Casimir bounds for Mn₈ as an 8-site fragment of the kagome lattice

All 8 sites are Mn²⁺ (s = 5/2). H = Σ J Sᵢ·Sⱼ over 10 bonds (model values, cm⁻¹):
J = 4 on 1–3, 1–4, 2–5, 3–4, 4–5, 4–6, 5–6, 6–7, 6–8, 7–8
Bound E₀, the lowest of its 1,679,616 energies, by splitting H into solvable pieces.

Bounds are rounded outwards (lower ones down, upper ones up). Gaps, the slack and its shares come from the printed numbers.

If H is a sum of pieces, E₀ is at least the sum of their lowest eigenvalues. S(A) sums the spins on the sites A, so S(A)² = Σ s(s+1) + 2Σ Sᵢ·Sⱼ. Two such spins of sizes a and b, coupled to c (written a ⊗ b → c), have S(A)·S(B) = [c(c+1) − a(a+1) − b(b+1)]/2. Images are under the 8 symmetries generated by (7 8), (1 3) and (1 7)(3 8)(4 6).

Minimizing each bond, E₀ ≥ −10×4×(5/2)×(5/2 + 1) = −350. That would need S₄·S(1,3,5,6) = −4×8.75 = −35, below its minimum −27.5.

A star is a site with some of its neighbours. A linear program shares the couplings among stars:
  2 S₄·S(1,3,6) ≥ −2×(5/2)×(15/2 + 1) = −42.5; likewise S₆·S(4,7,8)
  4 S₅·S(2,4,6) ≥ −4×(5/2)×(15/2 + 1) = −85
  2 S₁·S(3,4) ≥ −2×(5/2)×(5 + 1) = −30; likewise S₃·S(1,4), S₇·S(6,8) and S₈·S(6,7)
Pairs in several pieces get their full J: 2×2 = 4 on 1–3, 1–4, 4–6 (and pairs equivalent by symmetry). So E₀ ≥ −2×42.5 − 85 − 4×30 = −290. No weights do better: ⟨Sᵢ·Sⱼ⟩ = −7.5 on 1–3, 1–4, 3–4, 6–7, 6–8, 7–8; −8.75 on 2–5; −6.25 on 4–5, 4–6, 5–6 obeys all such inequalities at this energy. But it makes S(1,3,4)² = 26.25 + 2×(−3×7.5) = −18.75, below its minimum 0.75.

Adding triangles:
  2 S(1,3,4)² ≥ 2×(1/2)×(3/2) = 1.5; likewise S(6,7,8)²
  2 S(4,5,6)² ≥ 2×(1/2)×(3/2) = 1.5
  4 S₂·S₅ ≥ −4×(5/2)×(5/2 + 1) = −35
Subtract the squares' s(s+1) terms, 18×8.75 = 157.5. So E₀ ≥ 2×1.5 + 1.5 − 35 − 157.5 = −188.

S(A)², S(B)² and S(A)·S(B) commute, so mixed pieces are solvable too, bonded or not:
  4 S₅·S(2,4,6) + S(2,4,6)² is least at 5/2 ⊗ 9/2 → 2: 4×(−13.75) + 24.75 = −30.25
  2 S(1,3,4)² ≥ 2×(1/2)×(3/2) = 1.5; likewise S(6,7,8)²
  −2 S₂·S(4,6) + S(4,6)² is least at 5/2 ⊗ 2 → 9/2: −2×5 + 6 = −4
Pairs in several pieces get their full J: 2 − 2 = 0 on 2–4; 2×2 = 4 on 4–6 (and pairs equivalent by symmetry). Subtract the squares' s(s+1) terms, 17×8.75 = 148.75. So E₀ ≥ −30.25 + 2×1.5 − 4 − 148.75 = −180.

Any state's mean energy bounds E₀ from above. A collinear state with 2, 3, 6 down frustrates 1–4, 4–5, 7–8 and gives −7×25 + 3×25 = −100. In a coupled state Sᵢ acts as gᵢS(A) (projection theorem), with g = 1 at first. Joining A to B adds the energy K times the product S(A)·S(B), where K = Σ J gᵢgⱼ over the bonds between them:
  S₁ with S₃, 5/2 ⊗ 5/2 → 2: product (6 − 8.75 − 8.75)/2 = −5.75, K = 4, energy −23; g scales by 1/2 and 1/2.
  S₇ with S₈, 5/2 ⊗ 5/2 → 2: product (6 − 8.75 − 8.75)/2 = −5.75, K = 4, energy −23; g scales by 1/2 and 1/2.
  S₄ with S(7,8), 5/2 ⊗ 2 → 9/2: product (24.75 − 8.75 − 6)/2 = 5, K = 0, energy 0; g scales by (8.75 + 5)/24.75 = 5/9 and 4/9.
  S(1,3) with S(4,7,8), 2 ⊗ 9/2 → 5/2: product (8.75 − 6 − 24.75)/2 = −11, K = 2×4×(1/2)×(5/9) = 20/9, energy −220/9; g scales by (6 − 11)/8.75 = −4/7 and 11/7.
  S(1,3,4,7,8) with S₆, 5/2 ⊗ 5/2 → 1: product (2 − 8.75 − 8.75)/2 = −7.75, K = 4×(55/63) + 2×4×(22/63) = 44/7, energy −341/7; g scales by 1/2 and 1/2.
  S(1,3,4,6,7,8) with S₂, 1 ⊗ 5/2 → 7/2: product (15.75 − 2 − 8.75)/2 = 2.5, K = 0, energy 0; g scales by (2 + 2.5)/15.75 = 2/7 and 5/7.
  S(1,2,3,4,6,7,8) with S₅, 7/2 ⊗ 5/2 → 1: product (2 − 15.75 − 8.75)/2 = −11.25, K = 4×(5/7) + 4×(55/441) + 4×(1/7) = 1732/441, energy −2165/49.
So E₀ ≤ −2×23 − 220/9 − 341/7 − 2165/49 < −163.34, with S = 1.

method | certified E₀ | relative gap to −172.16
10 bonds | ≥ −350.00 | 103%
+ 30 stars | ≥ −290.00 | 68%
+ 3 triangles | ≥ −188.00 | 9.2%
4 pieces as above | ≥ −180.00 | 4.6%
SDP, ⟨O†O⟩ ≥ 0 for O linear in the spins (10 moments, <0.1 s) | ≥ −192.51 | 12%
SDP, O quadratic (109 moments, <0.1 s) | ≥ −175.27 | 1.8%
collinear | ≤ −100.00 | 42%
coupled | ≤ −163.34 | 5.1%
matrix-product state (24 multiplets kept, S = 0, 1 s) | ≤ −172.16 | 0

Uncertified ⟨Sᵢ·Sⱼ⟩, averaged over images, in the matrix-product state (coupled state in brackets): −5.75 (−5.75) on 1–3, −3.25 (−2.88) on 1–4, −8.09 (−8.04) on 2–5, −3.12 (−1.51) on 4–5, −4.24 (−6.77) on 4–6. The last split's slack, −172.16 + 180 = 7.84, divides among its pieces by how far their means in that state (from unrounded correlations) exceed their minima:
piece | mean | minimum | share with images
2 S(1,3,4)² | 3.53 | 1.5 | 52%
−2 S₂·S(4,6) + S(4,6)² | −2.1 | −4 | 24%
4 S₅·S(2,4,6) + S(2,4,6)² | −28.37 | −30.25 | 24%